Handy–Bessis bounds for the potential 2.4x³ + 2x² + 8x on 0 < x < 3

A particle is held in 0 < x < 3 by hard walls, where ψ = 0. It has H = ½p² + V, with V = 2.4x³ + 2x² + 8x and ħ = m = 1. Bound the lowest level, E₀.

Bounds, including derived ones, are rounded outwards (lower ones down, upper ones up). Widths and widening factors come from the printed numbers.

The lowest state has no node, so μₜ = ∫xᵗψ dx are the moments of a positive measure. For a test function h, (H − E)h = R with
  R = −0.5h″ + (2.4x³ + 2x² + 8x − E)h.
At E = E₀, ∫Rψ dx = −σ₋h(0) − σ₊h(3), where σ₋ = 0.5|ψ′| at x = 0 and σ₊ = 0.5|ψ′| at x = 3. Taking h = xᵗ gives
  2.4μₜ₊₃ + 2μₜ₊₂ + 8μₜ₊₁ − Eμₜ − 0.5t(t − 1)μₜ₋₂ + σ₋δₜ₀ + σ₊·3ᵗ = 0
With μ₀ = 1, in terms of E, μ₁, μ₂, μ₃ and μ₄,
  σ₊ = (5Eμ₁ − 40μ₂ − 10μ₃ − 12μ₄)/15
  σ₋ = (15E − 120μ₁ − 5Eμ₁ + 10μ₂ − 26μ₃ + 12μ₄)/15
  μ₅ = (5 − 15Eμ₁ + 120μ₂ + 5Eμ₂ − 10μ₃ + 26μ₄)/12
  μ₆ = (−25 + 90μ₁ − 195Eμ₁ + 1560μ₂ − 25Eμ₂ + 590μ₃ + 30Eμ₃ + 278μ₄)/72

Their Hankel matrix must be positive, also when weighted by 3x − x². For instance,
  μ₃μ₅ − μ₄² = (5μ₃ − 15Eμ₁μ₃ + 120μ₂μ₃ + 5Eμ₂μ₃ − 10μ₃² + 26μ₃μ₄ − 12μ₄²)/12 ≥ 0
Where that fails, some h has R > 0 and is not negative at a wall, which the integral above forbids at E₀. At E = 7,
  h = x³ − 2.6x² + 1.8x + 0.02
  h″ = 6x − 5.2
  R = 2.4x⁶ − 4.24x⁵ + 7.12x⁴ − 24.152x³ + 32.64x² − 15.44x + 2.46
R is positive for 0 < x < 3, with minimum 0.10 at x ≈ 0.373. As h > 0 too, the local energy E + R/h exceeds E, and E₀ > 7 (Barta).
At E = 10.3,
  h = x⁵ − 3.5x⁴ + 3.6x³ − 0.2x² − 0.93x + 0.01
  h″ = 20x³ − 42x² + 21.6x − 0.4
  R = 2.4x⁸ − 6.4x⁷ + 9.64x⁶ − 31.58x⁵ + 62.218x⁴ − 50.516x³ + 15.64x² − 1.141x + 0.097
R is positive for 0 < x < 3, with minimum 0.011 at x ≈ 0.702. Here h(0) = 0.01 and h(3) = 52.12, and h changes sign at x ≈ 0.0107 and 1.04. Kept only where h < 0, so that hR < 0, the test function is a trial state of energy below E, so E₀ < 10.3.
The table has the best bounds found as more moments are used, each with an exactly checked h. Diagonalization guides the search for E. The interval's width is relative to the first excitation energy, E₁ − E₀ ≈ 8.95.

moments up to | matrix size | E₀ | width | seconds
x⁴ | 3 | ≥ −0.1 | — | 0.04
x⁶ | 4 | ≥ 7.6 | — | 0.05
x⁸ | 5 | [7.7, 9.9] | 0.25 | 0.05
x¹⁰ | 6 | [8.65, 9.04] | 0.044 | 0.06
x¹² | 7 | [8.845, 8.871] | 0.0029 | 0.07
x¹⁴ | 8 | [8.8499, 8.8570] | 7.9×10⁻⁴ | 0.09
x¹⁶ | 9 | [8.85391, 8.8550] | 1.2×10⁻⁴ | 0.1
x²⁰ | 11 | [8.8544007, 8.8544053] | 5.1×10⁻⁷ | 0.2
x²⁴ | 13 | [8.85440305, 8.85440323] | 2.0×10⁻⁸ | 0.2

With moments up to x¹⁰: leaving out the matrix weighted by 3x − x² widens the interval to [8.53, 9.04], by a factor of 1.3. Leaving out the sign of σ₋ and σ₊ widens the interval to [8.58, 9.05], by a factor of 1.2.

Let E* be the lowest level for V = 1.2x³ + 2x² + 8x. With test functions h,
  R = −0.5h″ + (1.2x³ + 2x² + 8x − E)h
  1.2μₜ₊₃ + 2μₜ₊₂ + 8μₜ₊₁ − Eμₜ − 0.5t(t − 1)μₜ₋₂ + σ₋δₜ₀ + σ₊·3ᵗ = 0
  σ₊ = (5Eμ₁ − 40μ₂ − 10μ₃ − 6μ₄)/15
  σ₋ = (15E − 120μ₁ − 5Eμ₁ + 10μ₂ − 8μ₃ + 6μ₄)/15
  μ₅ = (5 − 15Eμ₁ + 120μ₂ + 5Eμ₂ − 10μ₃ + 8μ₄)/6
At E = 8.3,
  h = −x⁷ + 100x⁶ − 560x⁵ + 1160x⁴ − 910x³ − 30x² + 271x + 0.06
  h″ = −42x⁵ + 3000x⁴ − 11200x³ + 13920x² − 5460x − 60
  R = −1.2x¹⁰ + 118x⁹ − 480x⁸ + 1080.3x⁷ − 4082x⁶ + 12093x⁵ − 18142.8x⁴ + 13455.072x³ − 4542.88x² + 481.18x + 29.502
R is positive for 0 < x < 3, with minimum 0.25 at x ≈ 0.416. Also h > 0, so E* > 8.3.
At E = 8.8,
  h = x⁷ − 10x⁶ + 39x⁵ − 71x⁴ + 56x³ − 6x² − 10.02x + 0.002
  h″ = 42x⁵ − 300x⁴ + 780x³ − 852x² + 336x − 12
  R = 1.2x¹⁰ − 10x⁹ + 34.8x⁸ − 96x⁷ + 325.2x⁶ − 827.4x⁵ + 1198.776x⁴ − 950.8376x³ + 398.644x² − 79.808x + 5.9824
R is positive for 0 < x < 3, with minimum 0.011 at x ≈ 0.222. Here h(0) = 0.002 and h(3) = 50.942, and h changes sign at x ≈ 2.00×10⁻⁴ and 1.35, so E* < 8.8.
Moments up to x²⁴ put E* in [8.57109095, 8.57109102], and E* − E₀ in [−0.28331228, −0.28331203].